A particle in a polyiamond of 40 triangles

·· ·· ·· ·· ·· ▲A ▼B ▲C ·· ··
·· ·· ▲D ▼E ▲F ▼G ▲H ▼I ▲J ▼K
▼L ▲M ▼N ▲O ▼P ▲Q ▼R ▲S ▼T ▲U
·· ▼V ▲W ▼X ▲Y ▼Z ▲a ▼b ▲c ··
▼d ▲e ▼f ▲g ▼h ▲i ▼j ·· ·· ··
·· ·· ▲k ▼l ▲m ▼n ·· ·· ·· ··

These equilateral triangles of side 1 are joined along their common edges. Bound the lowest eigenvalue λ₁ of the continuum −∇² with hard walls. Then enclose the next levels.

Bounds are rounded outwards (lower ones down, upper ones up), and the tabulated levels μ are rounded down. Gaps and ratios come from the printed bounds.

The area is 10√3, so Faber–Krahn gives λ₁ ≥ 1.048. Along the three lattice directions, chord lengths ℓ are at most (6, 5, 4) in Q and R; (5, 5, 4) in O, P and S; (6, 4, 4) in H, Y, Z, g and h. Each chord costs at least π²/ℓ², |∇ψ|² is 2/3 of the three squared derivatives' sum, and no triangle, listed or not, has a smaller Σ1/ℓ² than the first, so λ₁ ≥ (2π²/3)(1/36 + 1/25 + 1/16) ≥ 0.8571.

Crouzeix–Raviart functions are linear on each triangle and match only at edge midpoints. Their lowest level μ obeys μu = 16u − 4s, where s sums u over the other edges of an edge's two triangles. By Collatz–Wielandt, the largest s/u for any positive u on the 49 inner edges bounds μ from below:

edge | u | s | s/u ≤
AB | 13 | 36 + 12 = 48 | 3.693
AG | 36 | 13 + 59 + 62 = 134 | 3.723
BC | 12 | 13 + 29 = 42 | 3.500
CI | 29 | 12 + 56 + 39 = 107 | 3.690
DE | 21 | 34 + 43 = 77 | 3.667
DN | 34 | 21 + 39 + 66 = 126 | 3.706
EF | 43 | 21 + 59 + 77 = 157 | 3.652
FG | 59 | 36 + 43 + 77 + 62 = 218 | 3.695
FP | 77 | 43 + 59 + 87 + 96 = 285 | 3.702
GH | 62 | 36 + 59 + 56 + 78 = 229 | 3.694
HI | 56 | 29 + 62 + 78 + 39 = 208 | 3.715
HR | 78 | 62 + 56 + 94 + 77 = 289 | 3.706
IJ | 39 | 29 + 56 + 21 + 38 = 144 | 3.693
JK | 21 | 39 + 38 = 77 | 3.667
JT | 38 | 39 + 21 + 54 + 25 = 139 | 3.658
LM | 18 | 39 + 27 = 66 | 3.667
MN | 39 | 34 + 18 + 27 + 66 = 145 | 3.718
MV | 27 | 18 + 39 + 41 = 98 | 3.630
NO | 66 | 34 + 39 + 87 + 84 = 244 | 3.697
OP | 87 | 77 + 66 + 84 + 96 = 323 | 3.713
OX | 84 | 66 + 87 + 71 + 88 = 312 | 3.715
PQ | 96 | 77 + 87 + 94 + 98 = 356 | 3.709
QR | 94 | 78 + 96 + 98 + 77 = 349 | 3.713
QZ | 98 | 96 + 94 + 93 + 80 = 363 | 3.705
RS | 77 | 78 + 94 + 54 + 60 = 286 | 3.715
ST | 54 | 38 + 77 + 60 + 25 = 200 | 3.704
Sb | 60 | 77 + 54 + 59 + 32 = 222 | 3.700
TU | 25 | 38 + 54 = 92 | 3.680
VW | 41 | 27 + 71 + 51 = 149 | 3.635
WX | 71 | 84 + 41 + 51 + 88 = 264 | 3.719
Wf | 51 | 41 + 71 + 29 + 48 = 189 | 3.706
XY | 88 | 84 + 71 + 93 + 79 = 327 | 3.716
YZ | 93 | 98 + 88 + 79 + 80 = 345 | 3.710
Yh | 79 | 88 + 93 + 59 + 54 = 294 | 3.722
Za | 80 | 98 + 93 + 59 + 47 = 297 | 3.713
ab | 59 | 60 + 80 + 47 + 32 = 219 | 3.712
aj | 47 | 80 + 59 + 35 = 174 | 3.703
bc | 32 | 60 + 59 = 119 | 3.719
de | 8 | 29 | 3.625
ef | 29 | 51 + 8 + 48 = 107 | 3.690
fg | 48 | 51 + 29 + 59 + 38 = 177 | 3.688
gh | 59 | 79 + 48 + 38 + 54 = 219 | 3.712
gl | 38 | 48 + 59 + 16 + 18 = 141 | 3.711
hi | 54 | 79 + 59 + 35 + 28 = 201 | 3.723
ij | 35 | 47 + 54 + 28 = 129 | 3.686
in | 28 | 54 + 35 + 13 = 102 | 3.643
kl | 16 | 38 + 18 = 56 | 3.500
lm | 18 | 38 + 16 + 13 = 67 | 3.723
mn | 13 | 28 + 18 = 46 | 3.539

So μ ≥ 16 − 4×67/18 = 10/9, from AG, hi and lm. Liu's bound 1/λ₁ ≤ 1/μ + (0.1893h)² allows for what such functions miss on triangles of side h. With h = 1 it gives λ₁ ≥ 1.068. From above, take a continuous piecewise linear ψ with these values on the lattice with h = 1/2, where dots lie on the wall:

                         ·   ·   ·
                       ·   3   2   ·
             ·   ·   ·   6   7   4   ·   ·   ·
           ·   5   8  10  11   9   6   2   ·
 ·   ·   ·   7  12  15  16  14  10   5   ·
   ·   2   7  13  18  19  18  13   7   2   ·
     ·   5  11  17  20  19  15   9   ·   ·   ·
       ·   7  14  18  19  15   9   3   ·
 ·   ·   ·   8  13  16  14   8   ·   ·   ·
   ·   1   3   7  11  11   7   ·
     ·   ·   ·   5   7   5   ·
           ·   2   3   3   ·
         ·   ·   ·   ·   ·

With Σψ² = 6960 and Σψψ′ = 19074 over neighbouring pairs, λ₁ ≤ 32(20880 − 19074)/(20880 + 19074) ≤ 1.447. On finer meshes, the same two methods give:

h | edges | μ | lower | upper | gap/upper | time
1/2 | 218 | 1.285 | 1.270 | 1.436 | 12% | 20 ms
1/4 | 916 | 1.325 | 1.321 | 1.380 | 4.3% | 30 ms
1/8 | 3752 | 1.3401 | 1.339 | 1.361 | 1.6% | 90 ms
1/16 | 15184 | 1.3460 | 1.3457 | 1.3541 | 0.62% | 1.6 s (also bounding λ₂ to λ₉)

The finest mesh also proves λ₂ ≥ ρ = 2.74. For a normalized trial state u of energy Λ < ρ and a field σ with div σ = −Λu, let η² = ∫|σ − ∇u|². Lehmann–Goerisch gives 1/λ₁ ≤ 1/Λ + ρη²/(Λ²(ρ − Λ)).

degree | triangles | η² | lower | upper Λ | gap/upper | time
2 | 160 | 0.015 | 1.331 | 1.361 | 2.2% | 20 ms
4 | 160 | 0.0037 | 1.3449 | 1.3522 | 0.54% | 30 ms
2 | 320, graded | 0.0021 | 1.3475 | 1.35173 | 0.31% | 20 ms
4 | 480, graded | 1.8×10⁻⁵ | 1.349850 | 1.349886 | 0.0027% | 80 ms

With λ₆ ≥ 7.12 and five trial states of degree 4, the matrix form of the same bound gives:

level | Liu, h = 1/16 | lower | upper | upper over λ₁'s
2 | 2.749 | 2.75959 | 2.75974 | 2.04
3 | 3.780 | 3.79024 | 3.79037 | 2.81
4 | 4.857 | 4.87484 | 4.87523 | 3.61
5 | 5.833 | 5.85622 | 5.85706 | 4.34